The ground-state spin of Mn₁₂ as a polyhedron of 2 triangles and 9 quadrilaterals

All 12 sites are Mn³⁺ (s = 2). H = Σ J Sᵢ·Sⱼ over 21 bonds (model values, cm⁻¹):
J = 4 on the path 1–2–…–12, 1–6, 1–8, 2–5, 3–8, 3–9, 4–12, 5–11, 6–11, 7–10, 9–12
Without diagonalizing, which total spin from 0 to 24 has the least energy E(S)? M is the total Sᶻ.

Bounds are rounded outwards (lower ones down, upper ones up). Differences and the percentage come from the printed bounds.

Lieb–Mattis fails on the loop 3–8–9–3, with its 3 antiferromagnetic bonds. A best collinear state turns 2, 4, 6, 8, 9, 11 down and frustrates 6–11, 7–10, 8–9, for an energy −336 + 2×48 = −240 and |M| = 0. A matrix-product state certifies E(0) ≤ −317.48. Any sector with a lower bound above that is out.

Split H − 20M into solvable pieces, whose minima add up to a lower bound. S(A) sums the spins on the sites A, and a ⊗ b → c gives the sizes of two spins and of their sum. M′ is a piece's own M:
  4 S₁·S₂ − 8M′ is least at 2 ⊗ 2 → 1: 4×(−5) − 8×1 = −28; likewise S₄·S₁₂ and S₇·S₁₀
  2 S(3,8,9)² − 8M′ is least at spin 1: 2×2 − 8×1 = −4; likewise S(5,6,11)²
  4 S(1,7)·S(6,8) − 12M′ is least at 4 ⊗ 4 → 2: 4×(−17) − 12×2 = −92; likewise S(2,4)·S(3,5) and S(9,11)·S(10,12)
The pieces' fields total 12 + 8 = 20 on every site. Subtract the squares' s(s+1) terms, 72. The sum is −3×28 − 2×4 − 3×92 − 72 = −440, so at M = S, E(S) ≥ −440 + 20S. That reaches −317.48 at S ≈ 6.13, and excludes S ≥ 7.

A moment bound minimizes ⟨H⟩ requiring only ⟨O†O⟩ ≥ 0 for spin polynomials O of a given degree (at degree 3, scalars and vectors on connected sites), and that S² acts as S(S+1) in the moments used. Optimality adds two facts about a sector's lowest state: ⟨[H, Sᵢ·Sⱼ×Sₖ]⟩ = 0, and ⟨[O, [H, O]]⟩ ≥ 0 for O = Σ c Sᵢ·Sⱼ. Certified bounds on E(S) (costs are for S = 0), with a dash where one wasn't run:
S | multiplets | degree 1 (10 moments, <0.1 s) ≥ | degree 2 (236, 0.2 s) ≥ | + optimality (236, 0.3 s) ≥ | + degree 3 (1489, 3 s) ≥ | trial ≤
0 | 383,251 | −412.55 | −321.44 | −320.52 | −318.02 | −317.48
1 | 1,106,886 | −410.48 | −319.51 | −318.51 | −316.00 | −314.46
2 | 1,709,566 | −406.32 | −315.30 | – | – | –
3 | 2,134,286 | −400.09 | −308.87 | – | – | –
4 | 2,353,626 | −391.78 | −300.24 | – | – | –
5 | 2,371,666 | −381.38 | −289.43 | – | – | –
6 | 2,219,426 | −368.89 | −276.43 | – | – | –
The spins not listed are already excluded.

Degree 1 removes none; degree 2 removes S = 2 to 6; optimality removes none; degree 3 removes S = 1. E(0) is enclosed to 0.54 cm⁻¹ (0.17% of 317.48). So the ground state has S = 0, as the collinear state suggests. The lowest level of another spin lies between −316 + 317.48 = 1.48 and −314.46 + 318.02 = 3.56 cm⁻¹ higher.

Uncertified, symmetrized ⟨Sᵢ·Sⱼ⟩ at S = 0 in the last relaxation (trial state in brackets), for one bond of each symmetry class: −3.97 (−3.97) on 1–2, −4.49 (−4.48) on 1–6, −2.28 (−2.28) on 3–8.